The total spin of the ground state of a Heisenberg magnet on the complete bipartite graph of 3 + 3 sites

Site i has spin sᵢ and spin vector Sᵢ (ħ = 1). How large can the total spin of a ground state be, and how much does a larger spin cost?
  (a) H = S₁·S₄ + S₁·S₅ + S₁·S₆ + S₂·S₄ + S₂·S₅ + S₂·S₆ + S₃·S₄ + S₃·S₅ + S₃·S₆, with all spins 1
  (b) H = S₁·S₄ + S₁·S₅ + S₁·S₆ + S₂·S₄ + S₂·S₅ + S₂·S₆ + S₃·S₄ + S₃·S₅ + S₃·S₆, with all spins 1/2
  (c) H = S₁·S₄ + S₁·S₅ + S₁·S₆ + S₂·S₄ + S₂·S₅ + S₂·S₆ + S₃·S₄ + S₃·S₅ + S₃·S₆, with all spins 2
  (d) H = S₁·S₄ + S₁·S₅ + S₁·S₆ + S₂·S₄ + S₂·S₅ + S₂·S₆ + S₃·S₄ + S₃·S₅ + S₃·S₆, with all spins 5/2

(a) First take the state with
  S₄ + S₅ + S₆ (spin 3) and S₁ + S₂ + S₃ (spin 3) coupled to spin 0, with scalar product −12
In a group of sites at its largest spin p, Sᵢ acts as sᵢ/p times the group's spin, and an inner bond gives sᵢsⱼ. This gives ⟨H⟩ = −4/3 − 4/3 − 4/3 − 4/3 − 4/3 − 4/3 − 4/3 − 4/3 − 4/3 = −12.

Two groups of sites whose spins add up to p and q have, at total spin S, a scalar product of at least [S(S+1) − p(p+1) − q(q+1)]/2. When a block's field μ equals one of its allowed values of S, S(S+1)/2 − μS is least there. A multiplet of spin 1 or more has a member with Σᵢ Sᵢᶻ ≥ 1. On it, write H as the sum of the left sides in
  (S₁ + S₂ + S₃)·(S₄ + S₅ + S₆) − (S₁ + S₂ + S₃ + S₄ + S₅ + S₆)ᶻ ≥ (2 − 2·12)/2 − 1 = −12
  Σᵢ Sᵢᶻ ≥ 1
The shared terms add up: −1 + 1 = 0 for S₁ᶻ, S₂ᶻ, S₃ᶻ, S₄ᶻ, S₅ᶻ, S₆ᶻ. So its energy is at least −11.

Every ground state therefore has spin 0, and reaching spin 1 costs at least −11 + 12 = 1. Numerically (uncertified) the two energies are −12.000 and −11.000, so that is all of the true cost.

(b) First take the state with
  S₄ + S₅ + S₆ (spin 3/2) and S₁ + S₂ + S₃ (spin 3/2) coupled to spin 0, with scalar product −15/4
This gives ⟨H⟩ = −5/12 − 5/12 − 5/12 − 5/12 − 5/12 − 5/12 − 5/12 − 5/12 − 5/12 = −15/4 = −3.75.

A multiplet of spin 1 or more has a member with Σᵢ Sᵢᶻ ≥ 1. On it, write H as the sum of the left sides in
  (S₁ + S₂ + S₃)·(S₄ + S₅ + S₆) − (S₁ + S₂ + S₃ + S₄ + S₅ + S₆)ᶻ ≥ (2 − 2·(15/4))/2 − 1 = −15/4
  Σᵢ Sᵢᶻ ≥ 1
Here −1 + 1 = 0 for S₁ᶻ, S₂ᶻ, S₃ᶻ, S₄ᶻ, S₅ᶻ, S₆ᶻ. So its energy is at least −11/4 = −2.75.

Every ground state therefore has spin 0, and reaching spin 1 costs at least −11/4 + 15/4 = 1. Numerically the two energies are −3.750 and −2.750, so that is all of the true cost.

(c) First take the state with
  S₄ + S₅ + S₆ (spin 6) and S₁ + S₂ + S₃ (spin 6) coupled to spin 0, with scalar product −42
This gives ⟨H⟩ = −14/3 − 14/3 − 14/3 − 14/3 − 14/3 − 14/3 − 14/3 − 14/3 − 14/3 = −42.

A multiplet of spin 1 or more has a member with Σᵢ Sᵢᶻ ≥ 1. On it, write H as the sum of the left sides in
  (S₁ + S₂ + S₃)·(S₄ + S₅ + S₆) − (S₁ + S₂ + S₃ + S₄ + S₅ + S₆)ᶻ ≥ (2 − 2·42)/2 − 1 = −42
  Σᵢ Sᵢᶻ ≥ 1
Here −1 + 1 = 0 for S₁ᶻ, S₂ᶻ, S₃ᶻ, S₄ᶻ, S₅ᶻ, S₆ᶻ. So its energy is at least −41.

Every ground state therefore has spin 0, and reaching spin 1 costs at least −41 + 42 = 1. Numerically the two energies are −42.000 and −41.000, so that is all of the true cost.

(d) First take the state with
  S₄ + S₅ + S₆ (spin 15/2) and S₁ + S₂ + S₃ (spin 15/2) coupled to spin 0, with scalar product −255/4
This gives ⟨H⟩ = −85/12 − 85/12 − 85/12 − 85/12 − 85/12 − 85/12 − 85/12 − 85/12 − 85/12 = −255/4 = −63.75.

A multiplet of spin 1 or more has a member with Σᵢ Sᵢᶻ ≥ 1. On it, write H as the sum of the left sides in
  (S₁ + S₂ + S₃)·(S₄ + S₅ + S₆) − (S₁ + S₂ + S₃ + S₄ + S₅ + S₆)ᶻ ≥ (2 − 2·(255/4))/2 − 1 = −255/4
  Σᵢ Sᵢᶻ ≥ 1
Here −1 + 1 = 0 for S₁ᶻ, S₂ᶻ, S₃ᶻ, S₄ᶻ, S₅ᶻ, S₆ᶻ. So its energy is at least −251/4 = −62.75.

Every ground state therefore has spin 0, and reaching spin 1 costs at least −251/4 + 255/4 = 1.